The Ising ferromagnet in a field on the square–octagon lattice, from its Lee–Yang zeros

The infinite square–octagon lattice has sites A, B, C and D in each cell (r₁,r₂). The bonds are A–B, A–C, A–D(0,−1), B–C(−1,0), B–D, C–D and their translates, where a bare letter means cell 0. Relative to all spins up, each bond of unlike spins has weight u = e^(−2βJ) = 1/2, and each down spin z = e^(−2βh) = 1/2. Bound p = lim (ln Z)/N per site.

Bounds, including that on the zeros' angle, are rounded outwards (lower ones down, upper ones up). Gaps come from the printed numbers.

By Lee and Yang all zeros lie at z = e^(iθ), so p is the mean of g(x) = ½ ln(1/4 + (1/2)x) over x = 2 − 2cos θ in [0, 4], and g's derivatives alternate in sign. The cluster expansion p = Σ bₖzᵏ gives cₖ = ⟨cos kθ⟩ = −k bₖ, and then ⟨x⟩ = 2 − 2c₁, ⟨x²⟩ = 6 − 8c₁ + 2c₂, and so on.

A cell has four sites of coordination 3, six bonds, no triangles and one four-ring. Expanding the density of down spins on Weitz's tree of self-avoiding walks gives:
b₁ = u³, so c₁ = −1/8
b₂ = (3/2)u⁴ − 2u⁶, so c₂ = −1/8
b₃ = 3u⁵ − 9u⁷ + (19/3)u⁹, so c₃ = −55/512
b₄ = (1/4)u⁴ + 6u⁶ − (129/4)u⁸ + 50u¹⁰ − (97/4)u¹², so c₄ = −431/4096
b₅ = u⁵ + 11u⁷ − 103u⁹ + 266u¹¹ − 278u¹³ + (516/5)u¹⁵, so c₅ = −619/8192
b₆ = (7/2)u⁶ + (31/2)u⁸ − (605/2)u¹⁰ + (2349/2)u¹² − (3967/2)u¹⁴ + (3125/2)u¹⁶ − (2821/6)u¹⁸, so c₆ ≈ −0.04531
The next cₖ are about −0.0196, −0.00460, 0.0156, 0.0242, 0.0306, 0.0288, 0.0306, 0.0230.

For k = 0, 1, …, the moments mₖ = ⟨xᵏ⟩ begin 1, 9/4, 27/4, 5751/256, 160785/2048, 1155951/4096. The means of (4 − x)xᵏ begin 7/4, 9/4, 1161/256, 23247/2048, 130329/4096. These means, and the rules and series below, use the unrounded cₖ.

A Gauss, Radau or Lobatto rule replaces the spectrum by a few weighted nodes with the same moments up to order K, fixing none, one or both ends of x's range as nodes. The others are the roots of a polynomial that is orthogonal under the weight which vanishes at those ends. The rule integrates a Hermite interpolant of g, whose remainder has one sign, so rules with a node at 0 give lower bounds and the others upper bounds.
K = 1: Lobatto gives (7/16) g(0) + (9/16) g(4) ≈ −0.3033 + 0.2281, so p ≥ −0.076.
   Gauss gives g(9/4), so p ≤ 0.160.
K = 2: Radau gives (1/4) g(0) + (3/4) g(3) ≈ −0.1733 + 0.2099, so p ≥ 0.036.
   Radau gives (49/76) g(9/7) + (27/76) g(4) ≈ −0.0365 + 0.1440, so p ≤ 0.108.
K = 3: Lobatto gives (109/688) g(0) + 0.5625 g(129/64) + (567/2032) g(4) ≈ −0.1098 + 0.0645 + 0.1131, so p ≥ 0.067.
   Gauss, from the roots of 64x² − 276x + 189, gives 0.4640 g((69 − 3√193)/32) + 0.5360 g((69 + 3√193)/32) ≈ −0.0905 + 0.1830, so p ≤ 0.093.
K = 4: Radau, from the roots of 448x² − 2248x + 2271, gives (79/757) g(0) + 0.44651 g(1.4019) + 0.4491 g(3.616) ≈ −0.07234 − 0.01123 + 0.16207, so p ≥ 0.0785.
   Radau, from the roots of 6976x² − 23448x + 12069, gives 0.358133 g(0.63448) + 0.427804 g(2.7268) + 0.214063 g(4) ≈ −0.1015 + 0.1023 + 0.0868, so p ≤ 0.0876.
K = 5: Lobatto, from the roots of 28608x² − 115720x + 88923, gives 0.0702490 g(0) + 0.369973 g(1.03144) + 0.375821 g(3.01358) + 0.183957 g(4) ≈ −0.0487 − 0.0494 + 0.1059 + 0.0746, so p ≥ 0.0824.
   Gauss, from the roots of 5056x³ − 32328x² + 55635x − 20547, gives 0.2879 g(0.5067) + 0.3511 g(2.141) + 0.3610 g(3.746) ≈ −0.0988 + 0.0488 + 0.1359, so p ≤ 0.0859.
K = 6: Radau, from the roots of 779264x³ − 5513280x² + 11237688x − 5856939, gives 0.04793 g(0) + 0.3150 g(0.7991) + 0.31913 g(2.4741) + 0.3179 g(3.802) ≈ −0.03322 − 0.06796 + 0.06331 + 0.12175, so p ≥ 0.0838.
   Radau, from the roots of 8528896x³ − 46270272x² + 66074712x − 20364183, gives 0.2375 g(0.4245) + 0.29650 g(1.7083) + 0.31274 g(3.2923) + 0.15325 g(4) ≈ −0.09163 + 0.01469 + 0.10005 + 0.06214, so p ≤ 0.0853.

Gaps are relative to the last row's midpoint, p ≈ 0.0849, and some odd K are skipped.
K | p ≥ | p ≤ | gap/p
6 | 0.0838 | 0.0853 | 1.8%
7 | 0.08445 | 0.08501 | 0.66%
8 | 0.08469 | 0.08492 | 0.27%
10 | 0.084823 | 0.084862 | 0.046%
12 | 0.0848464 | 0.0848531 | 0.0079%
14 | 0.0848504 | 0.0848516 | 0.0014%
These rules and 14 exact moments took 0.3 s. Up to K = 1 the lower rules don't beat the trivial p ≥ 0. The cluster expansion begins 1/16 + 1/64 + 55/12288 + 431/262144 ≈ 0.08425. Over a range of z, K = 8 gives:
z | p ≥ | p ≤
1/10 | 0.013163 | 0.013164
1/4 | 0.035834 | 0.035836
1/2 | 0.08469 | 0.08492
3/4 | 0.1523 | 0.1581
9/10 | 0.195 | 0.220

The magnetization is M = ⟨(3/4)/(1/4 + (1/2)x)⟩. That function's derivatives have the opposite signs, so the K = 14 rules swap sides and give 0.766166 ≤ M ≤ 0.766199. The lowest node of the upper rule for p, x = 0.222, proves that zeros come within 0.476 radians of z = 1.